Spin-polarized electrons in the n = 0 Landau level at ν = 2/7 with Rytova–Keldysh repulsion: bounds in the thermodynamic limit

Spin-polarized electrons are restricted to the n = 0 Landau level of the infinite plane, at filling ν = 2/7. In units of the magnetic length ℓ and e²/ℓ, the potential's Fourier transform is 2πf(q)/q with f = 1/(1 + 5 q), the level's form factor is F(q) exp(−q²/4) with F = 1, and a uniform background cancels the q = 0 term. Bound e, the least energy per particle of a translation-invariant state.

Bounds are rounded outwards (lower ones down, upper ones up). Gaps come from the printed numbers.

A full level has the exchange energy −X, with X = ½∫ f F² exp(−q²/2) dq ≈ 0.187189 (rounded up), and uniform Hartree–Fock has e₀ = −νX ≈ −0.05348. Fourier components b_G of the local filling add Σ b_G² U(G)/(2ν), where U is the direct minus the exchange potential. These periodic states (the crystals are triangular), averaged over translations, bound e from above. Each shows its first shells with |b_G| > 0.002, with U at the unrounded G, and r collects the other shells and the rounding.
Stripes of wave number 1.3, G ≈ 1.30, 2.60, 3.90: e₀ + (7/4)·[2·0.249²·(−0.274) + 2·0.155²·(−0.233) + 2·0.046²·(−0.181) + r] ≤ −0.137, with r ≈ −0.002.
Electron crystal, G ≈ 1.44, 2.49, 2.88: e₀ + (7/4)·[6·0.170²·(−0.278) + 6·0.060²·(−0.238) + 6·0.036²·(−0.220) + r] ≤ −0.15038, with r ≈ −0.000315.
Two-electron bubbles, G ≈ 1.02, 1.76, 2.04: e₀ + (7/4)·[6·0.163²·(−0.241) + 6·0.029²·(−0.273) + 6·0.004²·(−0.262) + r] ≤ −0.137, with r ≈ −0.008.
Three-electron bubbles, G ≈ 0.83, 1.44, 1.66: e₀ + (7/4)·[6·0.162²·(−0.183) + 6·0.024²·(−0.278) + 6·0.009²·(−0.276) + r] ≤ −0.121, with r ≈ −0.009.

The pair projector on relative angular momentum m has the Fourier transform 4π L_m(q²) exp(−q²/2), with Laguerre's L_m. A positive-definite interaction costs at least its Hartree energy less its self-energy, which for that projector is ν − (−1)^m per particle. Pairs with even m don't occur, so their energies can be changed freely, and the others can be lowered. So add any pair energies w_m with w_m ≤ 0 for odd m and P(q) = f F² + 2q Σ w_m L_m(q²) ≥ 0 for q ≥ 0. Then e ≥ −X − (5/7) Σ_even w_m + (9/7) Σ_odd w_m.
With w₀, …, w₂ = −0.051, −0.011, 0, Σ w_m L_m(x) = −0.062 + 0.011 x, at x = q². An exact root count shows P ≥ 0, with a local minimum of 0.0023 at q ≈ 1.66. So e ≥ −0.187189 + (−5/7)·(−0.051) + (9/7)·(−0.011) ≥ −0.16491.
With w₀, …, w₄ = −0.0695, −0.0198, −0.0057, −0.0014, 0, Σ w_m L_m(x) = −0.0964 + 0.0354 x − 0.0099 x²/2! + 0.0014 x³/3!, at x = q². An exact root count shows P ≥ 0, with local minima of 0.00018 at q ≈ 1.49 and 0.0063 at q ≈ 2.86. So e ≥ −0.187189 + (−5/7)·(−0.0752) + (9/7)·(−0.0212) ≥ −0.16074.

The table gives the best such bound, with w_m to six places, as more m are used, so its rows are separate certificates that can beat the more coarsely rounded working above. It also describes the dual optimum (uncertified): the rings where P = 0, which carry all its structure factor, and its pairs per particle in each channel, which would be 4/7 without correlations.
m ≤ | e ≥ | gap | first rings, q | pairs, m = 1, 3, … | time
0 | −0.18719 | 38% | – | – | 90 ms
2 | −0.16441 | 14% | 1.67 | 0 | 0.2 s
4 | −0.16062 | 11% | 1.48, 2.91 | 0, 0 | 0.3 s
6 | −0.16022 | 10% | 1.46, 2.68, 3.83 | 0, 0, 1.07 | 0.3 s
8 | −0.16022 | 10% | 1.46, 2.68, 3.83 | 0, 0, 1.07, 3.00 | 0.4 s
12 | −0.16014 | 10% | 1.45, 2.56, 3.29 | 0, 0, 1.25, 2.13 | 0.3 s
20 | −0.16007 | 10% | 1.44, 2.31, 2.86 | 0, 0, 1.37, 1.78 | 0.4 s
32 | −0.16007 | 10% | 1.44, 2.28, 2.80 | 0, 0, 1.37, 1.78 | 1 s
So −0.16007 ≤ e ≤ −0.15038, with the lower bound from the row m ≤ 20, whose own certificate isn't printed. Gaps are shares of e₀ − (−0.15038) = 0.0969, and include the trial state's error.

Other fillings, with m ≤ 20:
ν | e ≥ | e ≤ | best state tried
1/6 | −0.14298 | −0.13778 | electron crystal
1/4 | −0.15600 | −0.14765 | electron crystal
1/3 | −0.16461 | −0.15319 | electron crystal
2/5 | −0.16952 | −0.15617 | electron crystal
1/2 | −0.17502 | −0.15973 | electron crystal